Frustrated array of π junctions on the honeycomb lattice with second neighbours: moment bootstrap

On the infinite honeycomb lattice with second neighbours (short bonds to first and long bonds to second neighbours), each site has a phase θ and an integer charge n = −i∂/∂θ. A site has 3 short bonds and 6 long bonds. With θ_ij = θ_i − θ_j,
H = ½ Σ n_i² + (1/3) Σ_short cos θ_ij + (1/12) Σ_long cos θ_ij.
Bound the ground-state energy per site, e.

Bounds and proved ranges are rounded outwards (lower ends down, upper ends up). Gaps come from the rounded bounds.

A first lower bound is an uncertainty relation. Let C + iS = −(1/3) Σ_short exp i(θ − θ_j) − (1/12) Σ_long exp i(θ − θ_j) around a site, so that C² + S² ≤ 9/4. For A = n − i(1/2)S, A†A ≥ 0 reads n² ≥ ½C − ¼S². A site's energy is at least ½n² − ½C ≥ (1/8)C² − ¼C − 9/32, so e ≥ −13/32.

Trial states give the upper bounds −0.0030 from a mean-field product with |⟨exp iθ⟩| = 0.38; −0.0367 from a product of clusters of 4 sites.

The bootstrap works with the moments of a large periodic lattice's ground state, which stays a ground state when averaged over the space group, complex conjugation, the global phase and (θ, n) → (−θ, −n). Let 1 be a neighbour of site 0 across a short bond and 2 be a neighbour across a long bond, with a prime for another such neighbour, and average over the choices. Products are Weyl-ordered. Then
e = ½⟨n²⟩ + ½⟨cos(θ₀ − θ₁)⟩ + ¼⟨cos(θ₀ − θ₂)⟩.
Minimizing this under constraints that the ground state obeys gives a lower bound. For any operators O, the matrix ⟨O†O′⟩ is positive (positivity), and ⟨[H, O]⟩ = 0 (stationarity). As no O can lower the energy, the matrix G(O, O′) = ½⟨O†[H, O′] + O′†[H, O]⟩ is positive too (stability). For example,
⟨[H, n₀ exp i(θ₀ − θ₁)]⟩ = 1/6 + (1/3)⟨cos(θ₁ − θ₁′)⟩ + ¼⟨cos(θ₁ − θ₂)⟩ − ⟨n₀n₁ cos(θ₀ − θ₁)⟩ + ⟨n₀² cos(θ₀ − θ₁)⟩ − (1/6)⟨cos(2θ₀ − 2θ₁)⟩ − (1/3)⟨cos(2θ₀ − θ₁ − θ₁′)⟩ − ¼⟨cos(2θ₀ − θ₁ − θ₂)⟩ = 0
⟨[H, n₀ exp i(θ₀ − θ₂)]⟩ = 1/24 + ½⟨cos(θ₁ − θ₂)⟩ + (5/24)⟨cos(θ₂ − θ₂′)⟩ − ⟨n₀n₂ cos(θ₀ − θ₂)⟩ + ⟨n₀² cos(θ₀ − θ₂)⟩ − (1/24)⟨cos(2θ₀ − 2θ₂)⟩ − ½⟨cos(2θ₀ − θ₁ − θ₂)⟩ − (5/24)⟨cos(2θ₀ − θ₂ − θ₂′)⟩ = 0
G(n, n) = −½⟨cos(θ₀ − θ₁)⟩ − ¼⟨cos(θ₀ − θ₂)⟩
G(exp(iθ), exp(iθ)) = 1/2
G(n exp(iθ), n exp(iθ)) = 1/8 + (3/2)⟨n²⟩ − ½⟨cos(θ₀ − θ₁)⟩ − ¼⟨cos(θ₀ − θ₂)⟩
G(exp(iθ), n exp(iθ)) = 1/4 + ⟨n²⟩

The first rung is positivity for the operators 1, n₀, and n_j and exp ±iθ_0j for the 9 neighbours j of site 0. Later rungs add stationarity and stability, which grow with the moments in use, and these groups of operators (not counting any that the first rung has):
phases (10 operators): exp iθ within one step
doubles (18 operators): exp 2iθ_ij on bonds at site 0
kicks (56 operators): exp iθ_i times 1, n_i, n_j or exp iθ_ij on the same bonds
currents (36 operators): n_i exp ±iθ_ij there
Each dual certificate is checked in interval arithmetic. Its residual is controlled by a priori bounds from ⟨n²⟩ ≤ 1.6, which holds because e is at most the energy of n = 0.

Each row keeps the earlier constraints. Where there was a choice, the first column shows the gap that each candidate would leave, and the best was taken. Gaps to −0.0367 are relative to the best trial state's gain over the state n = 0, which is 0.0367.
gap if added | added | moments | largest matrix | e ≥ | gap | seconds (other candidates excluded)
– | first rung | 23 | 29 | −0.1180 | 222% | 0.02
phases 222%, doubles 221%, kicks 131%, currents 133%, stationarity 222%, stability 222% | kicks | 90 | 56 | −0.0849 | 131% | 0.06
phases 131%, doubles 131%, currents 131%, stationarity 130%, stability 131% | stationarity | 90 | 56 | −0.0843 | 130% | 0.07
phases 130%, doubles 130%, currents 129%, stability 128% | stability | 573 | 56 | −0.0836 | 128% | 0.7
phases 128%, doubles 127%, currents 118% | currents | 573 | 65 | −0.0799 | 118% | 1
phases 118%, doubles 115% | doubles | 819 | 83 | −0.0790 | 115% | 3
– | phases | 819 | 83 | −0.0790 | 115% | 3
The last rung has 88 stationarity equations. Its gap is 127% without stability, 127% without currents, 121% without stationarity, 118% without doubles, 116% without kicks and still 115% without phases.

Some optimal moments of the first and last rungs follow. They are uncertified, and quantities at an optimum use their unrounded values. Extremizing a moment on the last rung, with the energy held below the best trial state's, proves a range for it. A dash marks a first-rung moment that isn't in e.
moment | first rung | last rung | proved range
⟨n²⟩ | 0.09 | 0.12 | 0.05 to 0.28
⟨cos(θ₀ − θ₁)⟩ | −0.24 | −0.25 | −0.43 to −0.09
⟨cos(θ₀ − θ₂)⟩ | −0.18 | −0.06 | −0.20 to 0.29
⟨n₀n₁⟩ | – | −0.04 | −0.16 to 0.07
⟨cos(2θ₀ − 2θ₁)⟩ | – | 0.05 | −0.11 to 0.15
At the last optimum, G(exp(iθ), n exp(iθ))² ≤ G(exp(iθ), exp(iθ)) G(n exp(iθ), n exp(iθ)) reads 0.371² ≤ 0.500 × 0.445. In all, −0.0790 ≤ e ≤ −0.0367. Fitted to the last rung's moments, the operator A ≈ n₀ + 0.31i Σ_short sin θ_0j + 0.064i Σ_long sin θ_0j + 0.033i Σ_short sin 2θ_0j − 0.0013i Σ_long sin 2θ_0j has ⟨A†A⟩ = 0.000049 before rounding, against 0.12 for its first term alone, so its square is a nearly tight constraint.

With kicks, stationarity, stability, currents and doubles added, at other Josephson couplings:
factor | e ≥ | trial state's e | ⟨n²⟩
1/4 | −0.0057 | −0.0026 | 0.008 to 0.025
1/2 | −0.022 | −0.009 | 0.024 to 0.098
2 | −0.243 | −0.143 | 0.11 to 0.55
4 | −0.65 | −0.49 | 0.25 to 0.75